A correlation in the repulsive lattice gas on the rutile net

The infinite rutile net has sites A to F in each cell (x,y,z). The bonds are A–B(1,0,0), A–C(0,−1,0), A–D, A–D(0,0,−1), A–E, A–E(0,0,−1), B–F, B–F(0,0,−1), C–F, C–F(0,0,−1), D–F(1,−1,0), E–F and their translates, where a bare letter means cell 0. Each site holds n = 0 or 1 particles. The Boltzmann weight has a factor (2/3)^(nᵢnⱼ) for each bond and 2^nᵢ for each site. Bound ⟨nᵢnⱼ⟩ on sites A and D, averaged over the lattice's symmetries, in any periodic Gibbs state.

Bounds are rounded outwards (lower ones down, upper ones up), and the gaps between them come from the printed numbers.

Averaging over lattice symmetries keeps a state Gibbs. In a Gibbs state any finite set of free sites has Boltzmann probabilities given its boundary (the Dobrushin–Lanford–Ruelle equations), but the boundary's distribution is unknown. So any quantity's average lies between its least and greatest conditional mean, and terms that average to zero by symmetry may be added to it first. The tables give these conditional means, with one boundary state for each distinct row of means, and in each ⟨X⟩ is the wanted average.

Let site 0 = A be free, with the boundary 1 = B(1,0,0), 2 = C(0,−1,0), 3 = D, 4 = D(0,0,−1), 5 = E, 6 = E(0,0,−1). Take X = (n₀n₃ + n₀n₄ + n₀n₅ + n₀n₆)/4, Y = (n₁ + n₂)/2 and V = (n₃ + n₄ + n₅ + n₆)/4. By symmetry ⟨Y⟩ = ⟨V⟩.
boundary | odds 0:1 | X | Y | V | X + (1/9)(Y − V)
000000 | 1:2 | 0 | 0 | 0 | 0
000001 | 3:4 | 1/7 | 0 | 1/4 | 0.115
000011 | 9:8 | 4/17 | 0 | 1/2 | 0.180
000111 | 27:16 | 12/43 | 0 | 3/4 | 0.196
001111 | 81:32 | 32/113 | 0 | 1 | 0.172
010000 | 3:4 | 0 | 1/2 | 0 | 0.056
010001 | 9:8 | 2/17 | 1/2 | 1/4 | 0.145
010011 | 27:16 | 8/43 | 1/2 | 1/2 | 0.186
010111 | 81:32 | 24/113 | 1/2 | 3/4 | 0.185
011111 | 243:64 | 64/307 | 1/2 | 1 | 0.153
110000 | 9:8 | 0 | 1 | 0 | 0.111
110001 | 27:16 | 4/43 | 1 | 1/4 | 0.176
110011 | 81:32 | 16/113 | 1 | 1/2 | 401/2034
110111 | 243:64 | 48/307 | 1 | 3/4 | 0.184
111111 | 729:128 | 128/857 | 1 | 1 | 0.149
X is least at 000000, 010000 and 110000, so ⟨X⟩ ≥ 0. X + (1/9)(Y − V) is greatest at 110011, so ⟨X⟩ ≤ 401/2034.

Let sites 0 = D(0,0,−1) and 1 = A be free, with the boundary 2 = A(0,0,−1), 3 = F(1,−1,−1), 4 = B(1,0,0), 5 = C(0,−1,0), 6 = D, 7 = E, 8 = E(0,0,−1). Take X = n₀n₁, Y = n₀, V = (n₄ + n₅ + n₆ + n₇ + n₈)/5 and W = n₀n₂. By symmetry ⟨Y⟩ = ⟨V⟩ and ⟨X⟩ = ⟨W⟩.
boundary | odds 00:01:10:11 | X | Y | V | W | X − (4/21)(Y − V) − (1/44)(X − W) | X − (9/35)(Y − V) + (1/42)(X − W)
0000000 | 3:6:6:8 | 8/23 | 14/23 | 0 | 0 | 0.224 | 482/2415
0000001 | 9:12:18:16 | 16/55 | 34/55 | 1/5 | 0 | 0.205 | 0.190
0000011 | 27:24:54:32 | 32/137 | 86/137 | 2/5 | 0 | 0.185 | 0.181
0000111 | 81:48:162:64 | 64/355 | 226/355 | 3/5 | 0 | 0.169 | 0.175
0001111 | 243:96:486:128 | 128/953 | 614/953 | 4/5 | 0 | 0.161 | 0.178
0011111 | 729:192:1458:256 | 0.0972 | 0.6505 | 1 | 0 | 0.162 | 0.189
0100000 | 9:18:12:16 | 16/55 | 28/55 | 0 | 0 | 0.187 | 0.167
0100001 | 27:36:36:32 | 32/131 | 68/131 | 1/5 | 0 | 0.178 | 0.168
0100011 | 81:72:108:64 | 64/325 | 172/325 | 2/5 | 0 | 0.168 | 0.168
0100111 | 243:144:324:128 | 128/839 | 452/839 | 3/5 | 0 | 0.161 | 0.172
0101111 | 729:288:972:256 | 0.114 | 0.547 | 4/5 | 0 | 0.1596 | 0.182
0111111 | 2187:576:2916:512 | 0.0827 | 0.5537 | 1 | 0 | 0.166 | 0.199
1000000 | 9:18:12:16 | 16/55 | 28/55 | 0 | 28/55 | 0.199 | 0.155
1000001 | 27:36:36:32 | 32/131 | 68/131 | 1/5 | 68/131 | 0.190 | 0.156
1000011 | 81:72:108:64 | 64/325 | 172/325 | 2/5 | 172/325 | 0.180 | 0.156
1000111 | 243:144:324:128 | 128/839 | 452/839 | 3/5 | 452/839 | 0.173 | 0.159
1001111 | 729:288:972:256 | 0.114 | 0.547 | 4/5 | 0.547 | 0.172 | 0.169
1011111 | 2187:576:2916:512 | 0.0827 | 0.5537 | 1 | 0.5537 | 0.178 | 0.186
1100000 | 27:54:24:32 | 32/137 | 56/137 | 0 | 56/137 | 0.160 | 0.124
1100001 | 81:108:72:64 | 64/325 | 136/325 | 1/5 | 136/325 | 0.160 | 0.135
1100011 | 243:216:216:128 | 128/803 | 344/803 | 2/5 | 344/803 | 0.160 | 0.146
1100111 | 729:432:648:256 | 0.124 | 0.438 | 3/5 | 0.438 | 0.162 | 0.158
1101111 | 2187:864:1944:512 | 0.093 | 0.446 | 4/5 | 0.446 | 0.168 | 0.176
1111111 | 6561:1728:5832:1024 | 0.068 | 0.453 | 1 | 0.453 | 0.181 | 0.199
X − (4/21)(Y − V) − (1/44)(X − W) is least at 0101111, so ⟨X⟩ ≥ 0.1596. X − (9/35)(Y − V) + (1/42)(X − W) is greatest at 0000000, so ⟨X⟩ ≤ 482/2415.

Using every such identity gives a linear program for the boundary states' probabilities. Each row below adds one set of free sites, which replaces any that it contains. Gaps are relative to |⟨nᵢnⱼ⟩|, which is 0.171 at the last row's midpoint.
region added | unknowns | ⟨nᵢnⱼ⟩ ≥ | ⟨nᵢnⱼ⟩ ≤ | gap | time
each single site | 27 | 0.131 | 0.189 | 34% | 0.01 s
D(0,0,−1), A | 96 | 0.1660 | 0.1760 | 5.8% | 0.02 s
A, B(1,0,0) | 144 | 0.1661 | 0.1760 | 5.8% | 0.03 s
D(0,0,−1), E(0,0,−1), A | 108 | 0.1668 | 0.1755 | 5.1% | 0.02 s
D(0,0,−1), A, D | 216 | 0.1691 | 0.1738 | 2.7% | 0.06 s
D(0,0,−1), E(0,0,−1), A, D | 240 | 0.1695 | 0.1734 | 2.3% | 0.09 s
D(0,0,−1), E(0,0,−1), A, D, E | 120 | 0.1695 | 0.1734 | 2.3% | 0.03 s
D(0,0,−1), E(0,0,−1), A, D, E, B(1,0,0) | 176 | 0.1702 | 0.1725 | 1.3% | 0.1 s
D(0,0,−1), E(0,0,−1), C(0,−1,0), A, D, E, B(1,0,0) | 216 | 0.1702 | 0.1725 | 1.3% | 0.3 s

In row 7, the range is [0.1153, 0.2415] from one region and its own symmetries alone, [0.1647, 0.1770] with identities between single sites and [0.1693, 0.1735] with those between pairs. With the weight (2/3)^(nᵢnⱼ) changed to w^(nᵢnⱼ), row 7 gives [0.0245, 0.0266] at w = 1/3, [0.0781, 0.0816] at w = 1/2, [0.2671, 0.2687] at w = 4/5 and [0.3302, 0.3308] at w = 7/8.